The hyperfine ground state of a trapped electron with 78 nuclei

A spin 1/2, S₁, has H = Σ A S₁·I (model values, MHz) with 6 × ³⁹K (I = 3/2, A = 30), 12 × ³⁹K (I = 3/2, A = 8), 12 × ¹⁹F (I = 1/2, A = 6), 24 × ¹⁹F (I = 1/2, A = 5) and 24 × ²³Na (I = 3/2, A = 1). Bound the lowest energy E₀.

Bounds are rounded outwards (lower ones down, upper ones up), term by term in the sums for δ. Errors come from the printed bounds.

E₀ is at least the sum of the minima of H's parts, and for spins a ≤ b a dot product lies between −a(b+1) and ab. Nucleus by nucleus, E₀ ≥ −6×30×(1/2)×(3/2 + 1) − 12×8×(1/2)×(3/2 + 1) − 12×6×(1/2)×(1/2 + 1) − 24×5×(1/2)×(1/2 + 1) − 24×1×(1/2)×(3/2 + 1) = −519.

Call the groups' total spins S₂ to S₆. A star of bonds has no sign problem, so by Perron–Frobenius the ground state has each at its largest size, K = 6×3/2 = 9 for S₂, 12×3/2 = 18 for S₃, 12×1/2 = 6 for S₄, 24×1/2 = 12 for S₅ and 24×3/2 = 36 for S₆. Lieb–Mattis gives its total spin, S = |9 + 18 + 6 + 12 + 36 − 1/2| = 161/2. The collinear state gives E₀ ≤ −(1/2)×(30×9 + 8×18 + 6×6 + 5×12 + 1×36) = −273, and group by group E₀ ≥ −30×(1/2)×(9 + 1) − 8×(1/2)×(18 + 1) − 6×(1/2)×(6 + 1) − 5×(1/2)×(12 + 1) − 1×(1/2)×(36 + 1) = −298.

Slice the couplings into nested layers, each with one coupling to a sum of spins S(…):
  22 S₁·S₂ ≥ −22×(1/2)×(9 + 1) = −110
  2 S₁·S(2,3) ≥ −2×(1/2)×(27 + 1) = −28
  S₁·S(2,3,4) ≥ −1×(1/2)×(33 + 1) = −17
  4 S₁·S(2,3,4,5) ≥ −4×(1/2)×(45 + 1) = −92
  S₁·S(2…6) ≥ −1×(1/2)×(81 + 1) = −41
So E₀ ≥ −288.

For spin 1/2 and A > 0 the ground state has every group up and the central spin down, mixed with single flip-flops. Its energy is −ΣAK/2 − δ, where the secular equation reads δ = Σ A²K/(2ΣAK + 2δ − A). Here 2ΣAK = 1092 and A²K = 30²×9 = 8100, 8²×18 = 1152, 6²×6 = 216, 5²×12 = 300, 1²×36 = 36. The right side falls with δ, so upper and lower bounds alternate, starting from half the largest A:
  δ ≤ 15 gives δ ≥ 8100/1092 + 1152/1114 + 216/1116 + 300/1117 + 36/1121 ≥ 7.417 + 1.034 + 0.193 + 0.268 + 0.032 = 8.944
  δ ≥ 8.944 gives δ ≤ 8100/1079.888 + 1152/1101.888 + 216/1103.888 + 300/1104.888 + 36/1108.888 ≤ 7.501 + 1.046 + 0.196 + 0.272 + 0.033 = 9.048
  δ ≤ 9.048 gives δ ≥ 8100/1080.096 + 1152/1102.096 + 216/1104.096 + 300/1105.096 + 36/1109.096 ≥ 7.4993 + 1.0452 + 0.1956 + 0.2714 + 0.0324 = 9.0439
  δ ≥ 9.0439 gives δ ≤ 8100/1080.0878 + 1152/1102.0878 + 216/1104.0878 + 300/1105.0878 + 36/1109.0878 ≤ 7.4994 + 1.0453 + 0.1957 + 0.2715 + 0.0325 = 9.0444
So E₀ ≥ −(1092/4 + 9.0444) = −282.0444, and E₀ ≤ −282.0439.

From above, couple spins of sizes a and b to c (a ⊗ b → c), step by step. In a coupled state Sᵢ acts as gᵢS(X) (projection theorem), with g = 1 at first. Joining X to Y adds the energy G times the product S(X)·S(Y), where G = Σ A gᵢgⱼ over the bonds between them:
  Align S(2,3,4) to 33: g = 2/11 for spin 6, 3/11 for spin 9 and 6/11 for spin 18.
  Align S(5,6) to 48: g = 1/4 for spin 12 and 3/4 for spin 36.
  S₁ with S(2,3,4), 1/2 ⊗ 33 → 65/2: product (1088.75 − 0.75 − 1122)/2 = −17, G = 30×(3/11) + 8×(6/11) + 6×(2/11) = 150/11, energy −2550/11; g scales by (0.75 − 17)/1088.75 = −1/67 and 68/67.
  S(1,2,3,4) with S(5,6), 65/2 ⊗ 48 → 161/2: product (6560.75 − 1088.75 − 2352)/2 = 1560, G = 5×(−1/67)×(1/4) + 1×(−1/67)×(3/4) = −2/67, energy −3120/67.
So E₀ ≤ −2550/11 − 3120/67 < −278.38, with S = 161/2.

Diagonalizing 6 states certifies −282.0443 ≤ E₀ ≤ −282.0442 MHz. Measured from the upper end, and relative to the 9.0442 that it gains below the collinear state, the errors are 2620% for nuclei, 176% for groups, 66% for layers, <0.01% for δ's lower bound on E₀ and 41% for the coupled state. At total Sᶻ = 161/2, ⟨Sᶻ⟩ ≈ −0.484 for S₁, 8.986 for S₂, 17.998 for S₃, 6.000 for S₄, 12.000 for S₅ and 36.000 for S₆.